Raising a 2-RDM bound without knowing the answer: 8 electrons in 7 orbitals of the molecule CCC=NC

The molecule C₄H₉N (SMILES CCC=NC, with its heavy atoms numbered from the left). Bond lengths in Å: C2–C3 1.49; C3–N 1.25; C3–H11 1.10. We keep 8 electrons in 7 localized RHF/6-31G orbitals, and freeze the other 32. Filled in the mean field: 1 = σ(C2–C3), 2 = σ(C3–H11), 3 = sp(N), 4 = π(C3–N). Empty: 5 = π*(C3–N), 6 = σ*(C3–H11), 7 = σ*(C2–C3).

H = Σ h_pq E_pq + ½ Σ (pq|rs)(E_pq E_rs − δ_qr E_ps), where E_pq = a_p†a_q + b_p†b_q, and a and b annihilate up and down electrons. Our bounds are for this finite model, defined by these rounded integrals, with h_pq = h_qp, (pq|rs) = (qp|rs) = (rs|pq) and all others zero. Repulsion integrals under 15 were replaced by their mean field. All energies are in millihartree.
h11 = −3526, h22 = −3409, h33 = −3234, h44 = −3290, h55 = −3098, h66 = −2569, h77 = −2536, h12 = −134, h13 = −41, h14 = 2, h16 = −27, h17 = 419, h23 = 95, h24 = 1, h26 = −440, h27 = 67, h36 = −46, h37 = 28, h45 = −48, h56 = 1, h57 = −4, h67 = −63
(11|11) = 705, (11|22) = 404, (11|33) = 277, (11|44) = 368, (11|55) = 416, (11|66) = 415, (11|77) = 641, (22|22) = 689, (22|33) = 257, (22|44) = 365, (22|55) = 413, (22|66) = 638, (22|77) = 405, (33|33) = 746, (33|44) = 475, (33|55) = 475, (33|66) = 278, (33|77) = 280, (44|44) = 497, (44|55) = 504, (44|66) = 372, (44|77) = 365, (55|55) = 540, (55|66) = 419, (55|77) = 414, (66|66) = 639, (66|77) = 417, (77|77) = 633
(12|12) = 16, (14|14) = 16, (15|15) = 24, (16|16) = 20, (17|17) = 153, (24|24) = 17, (25|25) = 28, (26|26) = 158, (27|27) = 20, (34|34) = 35, (35|35) = 37, (36|36) = 16, (45|45) = 156, (56|56) = 20, (57|57) = 21, (67|67) = 22
(11|26) = 99, (11|27) = −33, (11|37) = −21, (11|45) = 102, (22|12) = 20, (22|16) = 31, (22|17) = −96, (22|36) = −38, (22|37) = −15, (22|45) = 105, (33|16) = −17, (33|17) = −38, (33|26) = 44, (33|36) = 71, (33|37) = 42, (33|45) = −159, (33|67) = 31, (44|17) = −75, (44|23) = −15, (44|26) = 77, (44|36) = 18, (44|45) = −43, (44|67) = 24, (55|17) = −93, (55|23) = −15, (55|26) = 96, (55|36) = 16, (55|45) = −16, (55|67) = 19, (66|16) = 22, (66|17) = −103, (66|36) = −35, (66|45) = 96, (77|26) = 102, (77|27) = −25, (77|37) = −22, (77|45) = 95
(14|15) = 19, (14|57) = −17, (15|25) = 15, (15|47) = −15, (15|57) = −21, (16|67) = −18, (17|26) = −42, (17|45) = −36, (23|26) = −17, (24|25) = 21, (24|56) = 16, (25|46) = 15, (25|56) = 21, (26|45) = 35, (27|67) = 16, (34|35) = −34, (36|45) = −33, (37|45) = −19

We want a good lower bound on the energy E of the lowest singlet, and will compare with a trial state only at the end. The variational 2-RDM (two-electron reduced density matrix) lower bound, or bootstrap, is a semidefinite program. Its unknowns are the one- and two-body moments (expectation values), and it minimizes ⟨H⟩ under conditions that the true state meets. The moments that it finds, the minimizer, need not be those of any state. They can be taken real, and averaged over spin rotations. We start with the sum rules ⟨N⟩ = 8, ⟨E_pq N⟩ = 8⟨E_pq⟩ and ⟨S²⟩ = 0, and with ⟨O†O⟩ ≥ 0 for every O that removes two electrons (the P condition), adds two (Q) or moves one (G). At each step we try further conditions, going on to larger ones, up to a limit, if none gains much. We shortlist them by their results, and from that list keep the cheapest that gains at least two thirds as much as the best.

For orbital 1, say, α1 = a1†a1, β1 = b1†b1, α1′ = 1 − α1, n1 = E11, m1 = 2 − n1, S1 is its spin, and z1 and d1 project on zero and double occupation. Numbers are computed in floating point unless they are called proved. Proved bounds are rounded outwards. Unproved energies and gains can be off by 1 in their last digit, as we round them so that they add up. Working uses the printed numbers, an expectation value given without working uses the unrounded moments, and a 0 may be a small number rounded.

Step 1. P, Q and G give −15940.783. We show a few of the moments, rounded, in units of 10⁻⁴.
moment | meaning | minimizer
n5 | electrons in π*(C3–N) | 823
m4 | holes in π(C3–N) | 784
n6 | electrons in σ*(C3–H11) | 234
m4n5 | holes in π(C3–N) times electrons in π*(C3–N) | 1535
m2n6 | holes in σ(C3–H11) times electrons in σ*(C3–H11) | 428
m1n7 | holes in σ(C2–C3) times electrons in σ*(C2–C3) | 357
S4·S5 | spin correlation of π(C3–N) and π*(C3–N) | −19
S3·S6 | spin correlation of sp(N) and σ*(C3–H11) | −14
S5·S6 | spin correlation of π*(C3–N) and σ*(C3–H11) | −12
E54² | a pair from π(C3–N) to π*(C3–N) | −3685
E62² | a pair from σ(C3–H11) to σ*(C3–H11) | −1913
E71² | a pair from σ(C2–C3) to σ*(C2–C3) | −1734

Erdahl's T1 condition is ⟨O†O + OO†⟩ ≥ 0 for any sum O of products of three annihilators. The three-body terms cancel. T2 is like T1, but for products of a creator followed by two annihilators. The negative eigenvalues of the whole T1 matrix, over spin orbitals, add up to −1298 in those units, with most weight on products of the orbitals 246 (8%), 256 (7%), 157 (6%) and 455 (5%). Those of T2 add up to −8163, led by 5†45 (3%), 5†26 (3%), 4†26 (3%) and 4†45 (3%).

To find the numbered tests, we scan thousands of simple inequalities at the minimizer, and pick a few that it breaks, favouring short ones with a large estimated gain.

(1) This tests the amplitude for moving a pair from σ*(C3–H11) to σ*(C2–C3) with the T1 operators u = a1a7b7, v = a2b6a7 and w = a1a6b6, writing (u,v) for ⟨u†v + vu†⟩.
(u,u) = ⟨α1α7β7 + α1′α7′β7′⟩ = ⟨α1′ − α1′α7 − α1′β7 + α7β7⟩ = 91 − 91 − 88 + 88 = 0
(v,v) = ⟨α2β6α7 + α2′β6′α7′⟩ = ⟨α2′ − α2′β6 − α2′α7 + β6α7⟩ = 109 − 106 − 24 + 24 = 3
(w,w) = ⟨α1α6β6 + α1′α6′β6′⟩ = ⟨α1′ − α1′α6 − α1′β6 + α6β6⟩ = 91 − 23 − 24 + 105 = 149
(u,v) = ⟨−a1†b7†b6a2⟩ = −2
(u,w) = ⟨a7†b7†b6a6⟩ = 40
(v,w) = ⟨−a2†a7†a6a1⟩ = −32
For O = 2u − 2v − w, (O,O) = 4(0) + 4(3) + 149 − 8(−2) − 4(40) + 4(−32) = −111, which is impossible.

(2) This tests the amplitude for moving two electrons from σ(C3–H11) and π*(C3–N) to π(C3–N) and σ*(C3–H11) with the T2 operators u = b2†a2a6, v = b1†a4a5 and w = b4†a2a5.
(u,u) = ⟨α2β2′α6 + α2′β2α6′⟩ = ⟨α2′ − α2′β2′ − α2′α6 + β2′α6⟩ = 109 − 105 − 108 + 106 = 2
(v,v) = ⟨β1′α4α5 + β1α4′α5′⟩ = ⟨α4′ − β1′α4′ + β1′α5 − α4′α5⟩ = 392 − 30 + 36 − 390 = 8
(w,w) = ⟨α2β4′α5 + α2′β4α5′⟩ = ⟨α2′ − α2′β4′ − α2′α5 + β4′α5⟩ = 109 − 33 − 38 + 377 = 415
(u,v) = 0
(u,w) = ⟨−a6†b4†b2a5⟩ = 92
(v,w) = ⟨−a4†b4†b1a2⟩ = −51
For O = 5u − 2v − w, (O,O) = 25(2) + 4(8) + 415 − 20(0) − 10(92) + 4(−51) = −627, which is impossible.

T2′ extends T2 by letting each of its two squares add its own single annihilators, on any of the same orbitals, to O. Braces limit O to some orbitals. Three sets in braces give the orbitals for each of O's three factors. Doublet or quartet limits O to that spin. We can ask that a few orbitals have a positive reduced density matrix, with only the electron numbers and spins that the other orbitals can complete. Its higher moments are new unknowns, shared with any other condition on those orbitals. The Brillouin conditions are ⟨[H, E_pq]⟩ = 0, which holds in any eigenstate.
A condition's cost is its number of Lagrange multipliers: one for an equation or inequality, and r(r + 1)/2 for each spin block with r rows, which makes 3724 for P, Q and G. Its least eigenvalue is that of its matrix at the current minimizer, in the moments' units, with a row for each distinct product of operators. Its gain is the rise in the bound when we add it and solve again. A density matrix has a row for each allowed state. Higher moments are chosen to make the least eigenvalue as large as possible, even where kept conditions share them.
To search for good orbitals for a type of condition, we estimate the gains of many choices, solve with up to three of the most promising, and list the best. Other candidates may just take the orbitals of a numbered test. In all we solve with 17 conditions, and list 10.
condition | cost | least eigenvalue | gain
(1) alone | 1 | – | 0.250
(2) alone | 1 | – | 1.057
(2) with any coefficients | 6 | −22 | 1.072
Brillouin conditions | 21 | – | 0.000
doublet T2 on {4,5}†{2,6}{2,6} | 36 | −26 | 0.880
T1 on {1,2,7} | 37 | −8.9 | 0.303
T2 on {1,2,4}†{2}{5,6} | 99 | −18 | 0.723
T1 on {1,2,6,7} | 220 | −24 | 1.035
density matrices of {1,2,6}, {1,2,7} and {1,6,7} | 315 | −1.7 | 1.661
T2′ on {2,4}†{2,3}{5,6} | 387 | −18 | 1.091
Nothing comes from the Brillouin conditions, since P, Q and G are the same in any orbitals, so that no rotation of the minimizer can lower its energy. We keep the density matrices of {1,2,6}, {1,2,7} and {1,6,7}, and the bound rises to −15939.122.

Step 2. From here on we mostly pick moments that have changed a lot, or that a test below depends on.
moment | meaning | last minimizer | minimizer
n6 | electrons in σ*(C3–H11) | 234 | 229
m2n7 | holes in σ(C3–H11) times electrons in σ*(C2–C3) | 97 | 59
S2·S6 | spin correlation of σ(C3–H11) and σ*(C3–H11) | −3 | −5
S6·S7 | spin correlation of σ*(C3–H11) and σ*(C2–C3) | 11 | 2
E71E62 | electrons from σ(C2–C3) to σ*(C2–C3) and from σ(C3–H11) to σ*(C3–H11) | 673 | 739

The negative eigenvalues of T1 add up to −1012, led by 246 (9%), 157 (8%), 256 (7%) and 455 (5%). Those of T2 add up to −6459, led by 5†45 (4%), 4†45 (3%), 5†26 (3%) and 4†26 (3%).

(3) This tests the amplitude for moving two electrons from σ(C3–H11) and π*(C3–N) to π(C3–N) and σ*(C3–H11) with the T1 operators u = a2b4a6, v = b2a4a6 and w = a2b2a5.
(u,u) = ⟨α2β4α6 + α2′β4′α6′⟩ = ⟨α6 + α2′β4′ − α2′α6 − β4′α6⟩ = 115 + 31 − 107 − 35 = 4
(v,v) = ⟨β2α4α6 + β2′α4′α6′⟩ = ⟨α6 + β2′α4′ − β2′α6 − α4′α6⟩ = 115 + 31 − 103 − 32 = 11
(w,w) = ⟨α2β2α5 + α2′β2′α5′⟩ = ⟨α5 + α2′β2′ − α2′α5 − β2′α5⟩ = 409 + 102 − 38 − 41 = 432
(u,v) = ⟨−a2†b4†b2a4⟩ = −6
(u,w) = ⟨a6†b4†b2a5⟩ = −87
(v,w) = ⟨−a4†a6†a5a2⟩ = 75
For O = 4u − 2v + w, (O,O) = 16(4) + 4(11) + 432 − 16(−6) + 8(−87) − 4(75) = −360, which is impossible.

(4) This tests the amplitude for moving two electrons from σ(C3–H11) and π*(C3–N) to π(C3–N) and σ*(C3–H11) with the T2 operators u = b2†a2a6, v = b2†a4a5 and w = b4†a2a5.
(u,u) = ⟨α2β2′α6 + α2′β2α6′⟩ = ⟨α2′ − α2′β2′ − α2′α6 + β2′α6⟩ = 109 − 102 − 107 + 103 = 3
(v,v) = ⟨β2′α4α5 + β2α4′α5′⟩ = ⟨α4′ − β2′α4′ + β2′α5 − α4′α5⟩ = 390 − 31 + 41 − 389 = 11
(w,w) = ⟨α2β4′α5 + α2′β4α5′⟩ = ⟨α2′ − α2′β4′ − α2′α5 + β4′α5⟩ = 109 − 31 − 38 + 377 = 417
(u,v) = ⟨a2†a6†a5a4⟩ = 0
(u,w) = ⟨−a6†b4†b2a5⟩ = 87
(v,w) = ⟨−a4†b4†b2a2⟩ = −22
For O = 5u − v − w, (O,O) = 25(3) + 11 + 417 − 10(0) − 10(87) + 2(−22) = −411, which is impossible.

The stability condition is ⟨[O†, [H, O]]⟩ ≥ 0 for every combination O of the E_pq, which keeps N and S and so can't lower the energy.
We solve with 13 conditions, and list 9.
condition | cost | least eigenvalue | gain
(3) alone | 1 | – | 0.131
(4) with any coefficients | 6 | −16 | 0.511
Brillouin conditions | 21 | – | 0.003
T2′ on {1}†{1,7}{4,5} | 146 | −19 | 0.140
T1 on {2,4,5,6} | 220 | −29 | 0.870
density matrices of {1,2,4}, {2,3,5} and {2,3,6} | 315 | −1.0 | 0.278
T2 on {2,4,5,6}†{2,6}{4,5} | 664 | −37 | 0.979
quartet T2 on {1,2,3,4,5,6}†{2,5,6}{4,5,6} | 666 | −28 | 1.623
stability condition | 1225 | – | 0.000
We keep quartet T2 on {1,2,3,4,5,6}†{2,5,6}{4,5,6}, and the bound rises to −15937.499.

Step 3.
moment | meaning | last minimizer | minimizer
m4 | holes in π(C3–N) | 779 | 763
z1 | σ(C2–C3) empty | 80 | 82
S3·S7 | spin correlation of sp(N) and σ*(C2–C3) | −9 | 2
S5·S7 | spin correlation of π*(C3–N) and σ*(C2–C3) | −8 | −22
E63E54 | electrons from sp(N) to σ*(C3–H11) and from π(C3–N) to π*(C3–N) | 879 | 934

The negative eigenvalues of T1 add up to −691, led by 147 (8%), 157 (7%), 455 (6%) and 246 (5%). Those of T2 add up to −4589, led by 5†17 (4%), 4†17 (4%), 4†45 (3%) and 5†45 (3%).

(5) This tests the amplitude for moving two electrons from σ(C2–C3) and π*(C3–N) to π(C3–N) and σ*(C2–C3) with the T2 operators u = b1†a1a7, v = b2†a4a5 and w = b4†a1a5.
(u,u) = ⟨α1β1′α7 + α1′β1α7′⟩ = ⟨α1′ − α1′β1′ − α1′α7 + β1′α7⟩ = 89 − 82 − 86 + 82 = 3
(v,v) = ⟨β2′α4α5 + β2α4′α5′⟩ = ⟨α4′ − β2′α4′ + β2′α5 − α4′α5⟩ = 382 − 29 + 35 − 380 = 8
(w,w) = ⟨α1β4′α5 + α1′β4α5′⟩ = ⟨α1′ − α1′β4′ − α1′α5 + β4′α5⟩ = 89 − 32 − 38 + 368 = 387
(u,v) = 0
(u,w) = ⟨−a7†b4†b1a5⟩ = −81
(v,w) = ⟨−a4†b4†b2a1⟩ = −31
For O = 6u + 2v + w, (O,O) = 36(3) + 4(8) + 387 + 24(0) + 12(−81) + 4(−31) = −569, which is impossible.

(6) X = β5 + β7 − α7 takes integer values, so X(X − 1) ≥ 0.
⟨½X(X − 1)⟩ = ⟨α7 − β5α7 + β5β7 − α7β7⟩ = 93 − 52 + 37 − 83 = −5, which is impossible.

We solve with 15 conditions, and list 9.
condition | cost | least eigenvalue | gain
(5) alone | 1 | – | 0.641
(5) with any coefficients | 6 | −15 | 0.672
density matrix of {5,7} | 15 | −1.4 | 0.037
Brillouin conditions | 21 | – | 0.013
T1 on {1,4,5,7} | 220 | −22 | 0.610
quartet T2 on {1,2,4,7}†{1,5,7}{4,5,7} | 300 | −19 | 0.962
doublet T2 on {1,7}†{4,5}{1,3,7} | 300 | −32 | 0.828
T2′ on {1,3,7}†{1,7}{4,5} | 673 | −35 | 0.983
T2 on {1,2,3,6,7}†{1,7}{4,5} | 1030 | −33 | 1.063
We keep quartet T2 on {1,2,4,7}†{1,5,7}{4,5,7}, and the bound rises to −15936.537.

Step 4.
moment | meaning | last minimizer | minimizer
d7 | σ*(C2–C3) doubly occupied | 83 | 71
m3n7 | holes in sp(N) times electrons in σ*(C2–C3) | 84 | 90
S2·S3 | spin correlation of σ(C3–H11) and sp(N) | −8 | 1
S3·S7 | spin correlation of sp(N) and σ*(C2–C3) | 2 | −10
E21 | an electron from σ(C2–C3) to σ(C3–H11) | 30 | 43

The negative eigenvalues of T1 add up to −622, led by 147 (8%), 256 (8%), 367 (7%) and 246 (6%). Those of T2 add up to −3842, led by 5†17 (3%), 5†45 (3%), 4†45 (3%) and 1†37 (2%).

(7) This tests the amplitude for moving a pair from σ(C2–C3) to σ*(C2–C3) with the T1 operators u = a3a6b7, v = a3a7b7, w = a3b3a6 and x = a1b1a3.
(u,u) = ⟨α3α6β7 + α3′α6′β7′⟩ = ⟨α3′ − α3′α6 − α3′β7 + α6β7⟩ = 35 − 27 − 19 + 15 = 4
(v,v) = ⟨α3α7β7 + α3′α7′β7′⟩ = ⟨α3′ − α3′α7 − α3′β7 + α7β7⟩ = 35 − 26 − 19 + 71 = 61
(w,w) = ⟨α3β3α6 + α3′β3′α6′⟩ = ⟨α6 + α3′β3′ − α3′α6 − β3′α6⟩ = 109 + 15 − 27 − 13 = 84
(x,x) = ⟨α1β1α3 + α1′β1′α3′⟩ = ⟨1 − α1′ − β1′ − α3′ + α1′β1′ + α1′α3′ + β1′α3′⟩ = 10000 − 86 − 86 − 35 + 68 + 17 + 15 = 9893
(u,v) = ⟨−a7†a6α3′ + a7†a6β7⟩ = −7 + (−2) = −9
(u,w) = ⟨b7†b3α3′ − b7†b3α6⟩ = 0 − (−21) = 21
(u,x) = ⟨a6†b7†b1a1⟩ = 21
(v,w) = ⟨−a7†b7†b3a6⟩ = 6
(v,x) = ⟨a7†b7†b1a1⟩ = −792
(w,x) = ⟨−a6†b3†b1a1⟩ = 1
For O = 13u + 13v − 4w + x, (O,O) = 169(4) + 169(61) + 16(84) + 9893 + 338(−9) − 104(21) + 26(21) − 104(6) + 26(−792) − 8(1) = −3682, which is impossible.

We solve with 27 conditions, and list 11.
condition | cost | least eigenvalue | gain
density matrix of {1,5,7} | 105 | −1.3 | 0.170
doublet T2 on {1,4,5}†{1,7}{1,5,7} | 300 | −13 | 0.128
T2 on {5,7}†{5,7}{1,4,7} | 308 | −8.0 | 0.080
T1 on {1,2,3,6,7} | 875 | −18 | 0.568
density matrix of {1,3,6,7} | 902 | −0.48 | 0.470
density matrix of {1,4,5,7} | 902 | −0.47 | 0.734
T2′ on {1,3,7}†{2,6}{2,3,6,7} | 1201 | −12 | 0.164
stability condition | 1225 | – | 0.000
quartet T2 on {1,2,3,4,5,6,7}†{1,3,6,7}{2,3,6,7} | 2485 | −19 | 0.656
T1 on {1,3,4,5,6,7} | 2695 | −19 | 0.560
T2′ on {1,4,5,7} | 2928 | −20 | 0.360
We keep T1 on {1,2,3,6,7}, and the bound rises to −15935.969.

Step 5.
moment | meaning | last minimizer | minimizer
m1m3 | holes in σ(C2–C3) times holes in sp(N) | 63 | 27
m1n5 | holes in σ(C2–C3) times electrons in π*(C3–N) | 149 | 126
m3n7 | holes in sp(N) times electrons in σ*(C2–C3) | 90 | 50
n5n6 | electrons in π*(C3–N) times electrons in σ*(C3–H11) | 149 | 115
E71E62 | electrons from σ(C2–C3) to σ*(C2–C3) and from σ(C3–H11) to σ*(C3–H11) | 684 | 718

The negative eigenvalues of T1 add up to −418, led by 256 (11%), 147 (11%), 246 (11%) and 157 (5%). Those of T2 add up to −2613, led by 5†45 (4%), 5†17 (4%), 4†45 (4%) and 6†56 (3%).

(8) This tests the amplitude for moving two electrons from σ(C2–C3) and σ*(C2–C3) to π*(C3–N) with the T2 operators u = b5†a1a7, v = b7†a5a7, w = b5†a1a6 and x = b4†a1a3.
(u,u) = ⟨α1β5′α7 + α1′β5α7′⟩ = ⟨α7 + α1′β5 − α1′α7 − β5α7⟩ = 85 + 33 − 76 − 39 = 3
(v,v) = ⟨α5α7β7′ + α5′α7′β7⟩ = ⟨β7 + α5α7 − α5β7 − α7β7⟩ = 85 + 28 − 39 − 68 = 6
(w,w) = ⟨α1β5′α6 + α1′β5α6′⟩ = ⟨α6 + α1′β5 − α1′α6 − β5α6⟩ = 107 + 33 − 11 − 32 = 97
(x,x) = ⟨α1α3β4′ + α1′α3′β4⟩ = ⟨β4′ + α1′α3′ − α1′β4′ − α3′β4′⟩ = 375 + 7 − 30 − 8 = 344
(u,v) = ⟨−a5†b5†b7a1⟩ = −8
(u,w) = ⟨a7†a6 − a7†a6α1′ − a7†a6β5⟩ = −2 − (−1) − 15 = −16
(u,x) = ⟨−a7†b4†b5a3⟩ = 30
(v,w) = 0
(v,x) = 0
(w,x) = ⟨−a6†b4†b5a3⟩ = 47
For O = 9u + 5v + 2w − x, (O,O) = 81(3) + 25(6) + 4(97) + 344 + 90(−8) + 36(−16) − 18(30) + 20(0) − 10(0) − 4(47) = −899, which is impossible.

(9) This tests the amplitude for moving two electrons from σ(C3–H11) and π*(C3–N) to π(C3–N) and σ*(C3–H11) with the T1 operators u = a2b5a6, v = a2b5a7, w = a3a5b6 and x = a4a6b6.
(u,u) = ⟨α2β5α6 + α2′β5′α6′⟩ = ⟨α2′ − α2′β5 − α2′α6 + β5α6⟩ = 11
(v,v) = ⟨α2β5α7 + α2′β5′α7′⟩ = ⟨α2′ − α2′β5 − α2′α7 + β5α7⟩ = 99
(w,w) = ⟨α3α5β6 + α3′α5′β6′⟩ = ⟨α3′ − α3′α5 − α3′β6 + α5β6⟩ = 33
(x,x) = ⟨α4α6β6 + α4′α6′β6′⟩ = ⟨α4′ − α4′α6 − α4′β6 + α6β6⟩ = 417
(u,v) = ⟨−a7†a6α2′ + a7†a6β5⟩ = 16
(u,w) = 0
(u,x) = ⟨−a4†b6†b5a2⟩ = 66
(v,w) = 0
(v,x) = 0
(w,x) = ⟨a4†a6†a5a3⟩ = 43
For O = 6u − v + w − x, (O,O) = 36(11) + 99 + 33 + 417 − 12(16) + 12(0) − 12(66) − 2(0) + 2(0) − 2(43) = −125, which is impossible.

We solve with 8 conditions, and list 7.
condition | cost | least eigenvalue | gain
(9) alone | 1 | – | 0.012
(8) with any coefficients | 10 | −7.3 | 0.037
T1 on {5,6}{6,7}{2,3,4} | 276 | −6.6 | 0.054
density matrices of {1,5,7}, {2,3,6}, {3,6,7} and {5,6,7} | 420 | −0.98 | 0.157
T2 on {4,5,7}†{1,5}{3,6,7} | 837 | −8.4 | 0.043
density matrix of {1,4,5,7} | 902 | −0.37 | 0.478
T2′ on {1,4,5,6,7}†{4,5}{1,4,5,7} | 2810 | −15 | 0.162
We keep the density matrix of {1,4,5,7}, and the bound rises to −15935.491.

We stop here, as the conditions' gains have become small next to their total so far.

How much is still missing? The bound has risen by 5.292, while the sum of T2's negative eigenvalues, in units of 10⁻³, has gone from −816 to −198. But that sum can't see what T2 itself misses, so a small one doesn't mean a small gap. To know, we need an upper bound.
A configuration lists the number of electrons in each orbital. The upper bound comes from a trial state, here the lowest singlet eigenvector, at −15932.706. Its main configurations, with their weights rounded down, are 2222000 94.5%, 2220200 3.3%, 2022020 0.71%, 0222002 0.56%, 2121110 0.15%, 1221101 0.14%. So the gap was 8.077 and is now 2.785, with 66% of it closed.

These five additions cost 3058. Leaving out each addition in turn would lose 0.223, 1.556, 0.001, 0.312 and 0.478. For comparison, P, Q and G would leave 1.885 with all of T1 at a cost of 6958, or 0.100 with all of T2′ at a cost of 74781.

For the conditions that we kept, the Lagrange multipliers write H as a constant plus terms with nonnegative expectation values (a sum-of-squares certificate, too long to print). Rounding them and the trial state, checking in exact arithmetic and rounding the result outwards proves −15935.492 ≤ E ≤ −15932.706.
Evaluating the certificate in the trial state shows where the remaining gap is, rounded so as to add up: 0.011 in P, 0.280 in Q, 0.749 in G, 0.310 in the density matrices of {1,2,6}, {1,2,7} and {1,6,7}, 0.499 in quartet T2 on {1,2,3,4,5,6}†{2,5,6}{4,5,6}, 0.011 in quartet T2 on {1,2,4,7}†{1,5,7}{4,5,7}, 0.619 in T1 on {1,2,3,6,7} and 0.306 in the density matrix of {1,4,5,7}.